Frustrating spins 1/2 and 3/2 on a singly bridged pair of triangles

Sites 1, 3, 4 have spin s = 3/2; sites 2, 5, 6 have spin s = 1/2. H = Σ J Sᵢ·Sⱼ over 7 bonds:
J = 2 on 2–3, 3–4
J = 1 on 1–3, 4–5, 4–6
J = x on 1–2, 5–6
As x rises from 0, bound the first point x* at which the ground state's total spin changes.

Bounds are rounded outwards (lower ones down, upper ones up), and the intercepts and slopes of the states' lines are rounded up. Percentages come from the printed bounds.

Write H = A + xB. For x ≤ 0, Lieb–Mattis applies to the sublattices {1,2,4} and {3,5,6}, of spins 2×3/2 + 1/2 = 7/2 and 3/2 + 2×1/2 = 5/2, so S = 1. Let E be the lowest energy with S = 1, and F that of the other 6 sectors. Certified diagonalization (<0.1 s) gives, at x = 0:
S | multiplets | energy ≥ | slope ⟨B⟩ ≤
0 | 8 | −10.367 | −0.441
1 | 21 | −12.791 | 0.964
2 | 25 | −11.820 | 0.945
3 | 20 | −9.894 | 0.954
4 | 12 | −5.271 | 0.948
The 2 sectors left out have energy ≥ 1.270.

Split B into solvable pieces:
  S₁·S₂ ≥ −(1/2)×(3/2 + 1) = −1.25
  S₅·S₆ ≥ −(1/2)×(1/2 + 1) = −0.75
So B ≥ −1.25 − 0.75 = −2. By Weyl, F ≥ −11.82 − 2x while E's state at x = 0 gives E ≤ −12.79 + 0.964x, so x* ≥ 0.97/2.964 ≥ 0.327.

E and F are concave, so they lie above their chords and below their states' lines ⟨A⟩ + x⟨B⟩. The spin holds while one of E's lines is under F's chords, and has changed once one of F's lines is under E's chords. A coarse scan first finds the spin changed at x = 1.5, so start there.
x = 1.5: E ≥ −11.53 with line −11.964 + 0.29x, and F ≥ −11.586 (S = 0) with line −10.166 − 0.946x.
  −12.79 + 0.964x minus F's chord is −0.97 at 0 and 0.242 at 1.5, so x* ≥ 1.5×0.97/1.212 ≥ 1.20.
  −10.166 − 0.946x minus E's chord is 2.625 at 0 and −0.055 at 1.5, so x* ≤ 1.5×2.625/2.68 ≤ 1.47.
x = 1.3: E ≥ −11.63 with line −12.487 + 0.66x, and F ≥ −11.398 (S = 0) with line −10.184 − 0.933x.
  [0, 1.3] is safe: at worst, at 1.3, −11.629 < −11.398.
  −11.964 + 0.29x minus F's chord is −0.189 at 1.3 and 0.057 at 1.5, so x* ≥ 1.3 + 0.2×0.189/0.246 ≥ 1.4536.
  −10.166 − 0.946x minus E's chord is 0.2342 at 1.3 and −0.055 at 1.5, so x* ≤ 1.3 + 0.2×0.2342/0.2892 ≤ 1.4620.
x = 1.465: E ≥ −11.5415 with line −12.0935 + 0.377x, and F ≥ −11.5522 (S = 0) with line −10.1691 − 0.944x.
  −12.0935 + 0.377x minus F's chord is −0.2054 at 1.3 and 0.011005 at 1.465, so x* ≥ 1.3 + 0.165×0.2054/0.216405 ≥ 1.4566.
  −10.1691 − 0.944x minus E's chord is 0.2337 at 1.3 and −0.01056 at 1.465, so x* ≤ 1.3 + 0.165×0.2337/0.24426 ≤ 1.4579.

So 1.4566 ≤ x* ≤ 1.4579. The width is 0.089% of the lower end, and Weyl's bound reached 22% of that end. To first order in x, S = 0 would cross at (−10.367 + 12.791)/(0.964 + 0.441) ≈ 1.73. Classical spins start to cant near 1.20. Further diagonalization finds a ground state with S = 0 at x = 1.47 and 1.5; S = 1 at x = 2, 3, 5 and 10.